Magnetization steps of spins 3/2 on an 11-site fragment of the body-centred cubic lattice

All 11 sites have spin s = 3/2. H = Σ J Sᵢ·Sⱼ over 14 bonds:
J = 1 on 1–3, 1–5, 2–4, 2–6, 3–7, 3–8, 4–9, 4–10, 5–7, 5–8, 6–9, 6–10, 8–11, 9–11
Bound the lowest energy E(S) of each total spin. With M the total Sᶻ, which M are provably the ground state's in H − hM?

Bounds on E(S) are rounded outwards (lower ones down, upper ones up), and the largest ε is rounded up. Gaps, steps and percentages come from the printed numbers.

The polarized state has E(33/2) = 14×2.25 = 31.5. A magnon Σ uᵢS⁻ᵢ lowers this by ε if εuᵢ = Σⱼ J sⱼ(uᵢ − uⱼ). Here Σⱼ J sⱼ is 3 on {1,2,7,10,11} and 4.5 on {3,4,5,6,8,9}, which leads to ε(ε − 3)²(ε − 9/2)²(ε³ − 12ε² + (135/4)ε − 27/4)(ε³ − 15ε² + (261/4)ε − 297/4) = 0. The largest ε is the top root of ε³ − 15ε² + (261/4)ε − 297/4, just under 8.0144. With each spin split into 2s spins 1/2, magnons are bosons whose hard cores and SᶻSᶻ repulsion (J > 0) only raise the energy, so E(33/2 − k) ≥ 31.5 − 8.0144k, and ε is the saturation field.

For S = 7/2, split H − M into solvable pieces, whose minima add up to a lower bound. S(A) sums the spins on the sites A, and a ⊗ b → c gives the sizes of two spins and of their sum. M′ is a piece's own M:
  0.5 S₈·S₁₁ − 0.5M′ is least at 3/2 ⊗ 3/2 → 0: 0.5×(−3.75) − 0.5×0 = −1.875; likewise S₉·S₁₁
  0.5 S₈·S(3,5,11) is least at 3/2 ⊗ 9/2 → 3: 0.5×(−8.25) = −4.125; likewise S₉·S(4,6,11)
  0.5 S(1,7)·S(3,5) − 0.5M′ is least at 3 ⊗ 3 → 0: 0.5×(−12) − 0.5×0 = −6; likewise S(2,10)·S(4,6)
  0.5 S(3,5)·S(1,7,8) − 0.5M′ is least at 3 ⊗ 9/2 → 3/2: 0.5×(−16.5) − 0.5×(3/2) = −9; likewise S(4,6)·S(2,9,10)
Bonds in several pieces get their full J: 2×0.5 = 1 on 1–3, 3–8, 8–11 (and bonds equivalent by symmetry). The pieces' fields total 2×0.5 = 1 on every site. The sum is −2×1.875 − 2×4.125 − 2×6 − 2×9 = −42, so at M = S, E(S) ≥ −42 + S.

A moment bound minimizes ⟨H⟩ requiring only ⟨O†O⟩ ≥ 0 for spin polynomials O of a given degree (at degree 3, scalars and vectors on connected sites), and that S² acts as S(S+1) in the moments used. From degree 2 it also uses two facts about a sector's lowest state: ⟨[H, Sᵢ·Sⱼ×Sₖ]⟩ = 0, and ⟨[O, [H, O]]⟩ ≥ 0 for O = Σ c Sᵢ·Sⱼ. At S = 7/2 the sizes are 14 (<0.1 s), 231 (0.2 s) and 552 (0.5 s) moments. Certified bounds on E(S), with the pieces retuned for each S:
S | multiplets | magnons ≥ | pieces ≥ | degree 1 ≥ | degree 2 ≥ | degree 3 ≥ | trial ≤
31/2 | 10 | 23.485 | 23.250 | 4.947 | 23.258 | 23.483 | 23.486
29/2 | 55 | 15.471 | 15.000 | −2.382 | 15.539 | 15.667 | 15.689
27/2 | 220 | 7.456 | 7.184 | −9.199 | 8.340 | 8.499 | 8.629
25/2 | 704 | −0.558 | −0.250 | −15.509 | 1.659 | 1.844 | 1.901
23/2 | 1892 | −8.572 | −6.900 | −21.311 | −4.507 | −4.303 | −4.177
21/2 | 4400 | −16.587 | −13.100 | −26.610 | −10.160 | −9.941 | −9.859
19/2 | 9020 | −24.601 | −18.649 | −31.409 | −15.301 | −15.073 | −14.947
17/2 | 16,500 | −32.616 | −23.522 | −35.711 | −19.932 | −19.700 | −19.597
15/2 | 27,148 | −40.630 | −27.834 | −39.521 | −24.053 | −23.824 | −23.694
13/2 | 40,348 | −48.644 | −31.154 | −42.845 | −27.666 | −27.445 | −27.327
11/2 | 54,220 | −56.659 | −34.091 | −45.691 | −30.770 | −30.564 | −30.439
9/2 | 65,680 | −64.673 | −36.389 | −48.068 | −33.367 | −33.183 | −33.071
7/2 | 71,060 | −72.688 | −38.500 | −49.986 | −35.457 | −35.305 | −35.210
5/2 | 67,232 | −80.702 | −39.000 | −51.460 | −37.038 | −36.928 | −36.862
3/2 | 52,844 | −88.716 | −39.000 | −52.501 | −38.089 | −38.040 | −38.028
1/2 | 29,150 | −96.731 | −39.000 | −51.362 | −37.446 | −37.370 | −37.341

Relative to the spectrum's width, about 31.5 + 38.028 = 69.528, the worst gaps to the trial energies are 85% for magnons (at S = 1/2), 6.0% for pieces (at S = 15/2), 27% for degree 1 (at S = 31/2), 0.52% for degree 2 (at S = 15/2) and 0.19% for degree 3 (at S = 15/2).

M = S is lowest wherever its trial energy − hS is below the lower bound − hS′ of every other spin S′. That proves these steps below saturation:
  M = 3/2 between h = 0 and −36.928 + 38.028 = 1.1
  M = 5/2 between h = −36.862 + 38.04 = 1.178 and −35.305 + 36.862 = 1.557
  M = 7/2 between h = −35.21 + 36.928 = 1.718 and −33.183 + 35.21 = 2.027
  M = 9/2 between h = −33.071 + 35.305 = 2.234 and −30.564 + 33.071 = 2.507
  M = 11/2 between h = −30.439 + 33.183 = 2.744 and −27.445 + 30.439 = 2.994
  M = 13/2 between h = −27.327 + 30.564 = 3.237 and −23.824 + 27.327 = 3.503
  M = 15/2 between h = −23.694 + 27.445 = 3.751 and −19.7 + 23.694 = 3.994
  M = 17/2 between h = −19.597 + 23.824 = 4.227 and −15.073 + 19.597 = 4.524
  M = 19/2 between h = −14.947 + 19.7 = 4.753 and −9.941 + 14.947 = 5.006
  M = 21/2 between h = −9.859 + 15.073 = 5.214 and −4.303 + 9.859 = 5.556
  M = 23/2 between h = −4.177 + 9.941 = 5.764 and 1.844 + 4.177 = 6.021
  M = 25/2 between h = 1.901 + 4.303 = 6.204 and 8.499 − 1.901 = 6.598
  M = 27/2 between h = 8.629 − 1.844 = 6.785 and 15.667 − 8.629 = 7.038
  M = 29/2 between h = 15.689 − 8.499 = 7.19 and 23.485 − 15.689 = 7.796
  M = 31/2 between h = 23.486 − 15.667 = 7.819 and 31.5 − 23.486 = 8.014
The widest of these, at 1/11 of the full M, spans 14% of the saturation field. With the upper and lower bounds swapped, the same test shows that S = 1/2 is never lowest at any h ≥ 0. The graph is bipartite, so Lieb–Mattis gives S = 3/2 at h = 0 without any numerics.